Young-diagram inequalities for an SU(4) strip with three sites, one square and six pentagons per cell

For each n ∈ ℤ, the sites aₙ, bₙ and cₙ have four states (colours), P swaps two sites, and

H = Σₙ [P(aₙ, bₙ) + P(aₙ, bₙ₊₁) + P(bₙ, aₙ₊₁) + P(bₙ, cₙ₊₁) + P(cₙ, aₙ₊₂) + P(cₙ, cₙ₊₁)].

Bound the ground-state energy per cell, e, in exact rationals.

Bounds are rounded outwards (lower ones down, upper ones up). The gap and percentages come from the printed bounds.

Averaged over n, let x = ⟨P(aₙ, bₙ)⟩, y = ⟨P(aₙ, bₙ₊₁)⟩, z = ⟨P(bₙ, aₙ₊₁)⟩, u = ⟨P(bₙ, cₙ₊₁) + P(cₙ, aₙ₊₂)⟩/2 and v = ⟨P(cₙ, cₙ₊₁)⟩, so that e = x + y + z + 2u + v. A block here is two groups of sites, with one coupling inside each and one between them. The sum P(A) of all swaps in a group equals Σ(column − row) over the boxes of its Young diagram, which has at most four rows and is written by row lengths. The swaps across are P(A; B) = P(A ∪ B) − P(A) − P(B), and α⊗β → γ gives the diagrams of A, B and A ∪ B. A block's lowest level, averaged over its images under the lattice's symmetries, is a linear inequality on the means, and a linear program combines these.

Single bonds give x ≥ −1, y ≥ −1, z ≥ −1, u ≥ −1 and v ≥ −1, so e ≥ −1 − 1 − 1 − 2 − 1 = −6. Such blocks of three or four gain nothing in x, y, z, u and v alone.

Blocks of five sites:
- P(a₁, a₂, a₃, c₃; b₂) is least for [211]⊗[1] → [2111], at −5 + 2 = −3, so x + y + z + u ≥ −3 (the last optimum had −4).
- P(b₁, c₁, c₃, a₄; c₂) is least for [211]⊗[1] → [2111], at −5 + 2 = −3, so u + v ≥ −3/2 (was −2).
Then e = (x + y + z + u) + (u + v) ≥ −3 − 3/2 = −9/2 = −4.5. An optimal point is x = −1, y = −1, z = −1/2, u = −1/2, v = −1. Such blocks of six gain nothing in x, y, z, u and v alone.

Bring in the uncoupled p = ⟨P(bₙ, cₙ) + P(cₙ, aₙ₊₁)⟩/2, q = ⟨P(aₙ, aₙ₊₂) + P(bₙ, bₙ₊₂)⟩/2 and r = ⟨P(bₙ, cₙ₊₂) + P(cₙ, aₙ₊₃)⟩/2, which must cancel in the end:
- P(a₁, a₂, c₂, c₃; b₁, b₂) is least for [211]⊗[2] → [2211], at −5 + 2 − 1 = −4, tied with [22]⊗[11] → [2211], [22]⊗[2] → [222] and [31]⊗[11] → [3111], so 2x + y + z + 2u + p + r ≥ −4.
- P(b₁, b₂, b₃, a₄; a₂) is least for [211]⊗[1] → [2111], at −5 + 2 = −3, so x + y + z + q ≥ −3.
- 2P(a₁, a₃; b₂) − P(a₁, a₃) is least for [11]⊗[1] → [111], at 2(−3 + 1) − (−1) = −3, tied with [2]⊗[1] → [21], so 2y + 2z − q ≥ −3.
- P(a₂, c₂, b₃; b₁, a₄) is least for [21]⊗[11] → [2111], at −5 − 0 + 1 = −4, so z + u + q ≥ −2.
- 2P(b₁, c₁; c₂) − P(b₁, c₁) is least for [11]⊗[1] → [111], at 2(−3 + 1) − (−1) = −3, tied with [2]⊗[1] → [21], so 2u + 2v − p ≥ −3.
- 2P(b₁, c₃; c₂) − P(b₁, c₃) is least for [11]⊗[1] → [111], at 2(−3 + 1) − (−1) = −3, tied with [2]⊗[1] → [21], so 2u + 2v − r ≥ −3.
Then e = (9/20)(x + y + z + u) + (1/4)(2x + y + z + 2u + p + r) + (1/20)(x + y + z + q) + (1/20)y + (1/10)(2y + 2z − q) + (1/20)(z + u + q) + (1/4)(2u + 2v − p) + (1/4)(2u + 2v − r) ≥ −27/20 − 1 − 3/20 − 1/20 − 3/10 − 1/10 − 3/4 − 3/4 = −89/20 = −4.45. An optimal point is x = −3/5, y = −1, z = −4/5, u = −3/5, v = −17/20, p = 1/10, q = −3/5, r = 1/10.

All two-group blocks of up to six among nine consecutive sites (ordered a₁, b₁, c₁, a₂, …), with 16 unknowns, give e ≥ −4.1451 from 14 inequalities, a separate certificate that is not printed. The uncoupled p, q and r were picked with hindsight, by trying subsets of the means in this program's certificate.

From above, take products of antisymmetrized blocks. A swap is −1 inside one, and between blocks its mean is the chance of equal colours. Periods of 1, 2, 3 and 4 cells were searched.
- Single sites, repeated every two cells: give colour 1 to a₁, a₂, colour 2 to b₁, c₁ and colour 3 to b₂, c₂. Then x = 0, y = 0, z = 0, u = 0 and v = 0, so e ≤ 0.
- Pairs, repeated every four cells: antisymmetrize a₁b₂ in colours {1, 2}, b₁a₂ in colours {3, 4}, c₁c₂ in colours {1, 2}, a₃b₄ in colours {3, 4}, b₃a₄ in colours {1, 2} and c₃c₄ in colours {3, 4}. Then x = 0, y = (−2×1 + 2×0)/4 = −1/2, z = (−2×1 + 2×0)/4 = −1/2, u = (6×0 + 2×1/2)/8 = 1/8 and v = (−2×1 + 2×0)/4 = −1/2, so e ≤ −5/4 = −1.25.
- Up to four sites, repeated every four cells: antisymmetrize a₁b₁a₂b₂ in a singlet, c₁c₂ in colours {1, 2}, a₃b₃a₄b₄ in a singlet and c₃c₄ in colours {3, 4}. Then x = −1, y = (−2×1 + 2×1/4)/4 = −3/8, z = (−2×1 + 2×1/4)/4 = −3/8, u = 1/4 and v = (−2×1 + 2×0)/4 = −1/2, so e ≤ −7/4 = −1.75.

Numerically, weighted clusters of 8 sites certify e ≥ −4.263 (0.5 s for the best cluster tried), and a matrix-product state of bond dimension 32 certifies e ≤ −2.425 (24 s). The gap between the rational bounds −4.1451 (from all two-group blocks) and −7/4 is 2.40, about 61% of the best upper bound's depth below the infinite-temperature energy of 1.5.

The matrix-product state has x = −0.856, y = −0.324, z = −0.458, u = −0.093, v = −0.601, p = 0.302, q = 0.231 and r = 0.268 (uncertified).

With coupling J on the v bonds, e = x + y + z + 2u + Jv. Leaving out the uncoupled pairs, the inequalities above give:

J | optimal x, y, z, u, v | e ≥
0 to 1 | −1, −1, 0, −1, −1/2 | −4 − (1/2)J
1 to 4 | −1, −1, −1/2, −1/2, −1 | −7/2 − J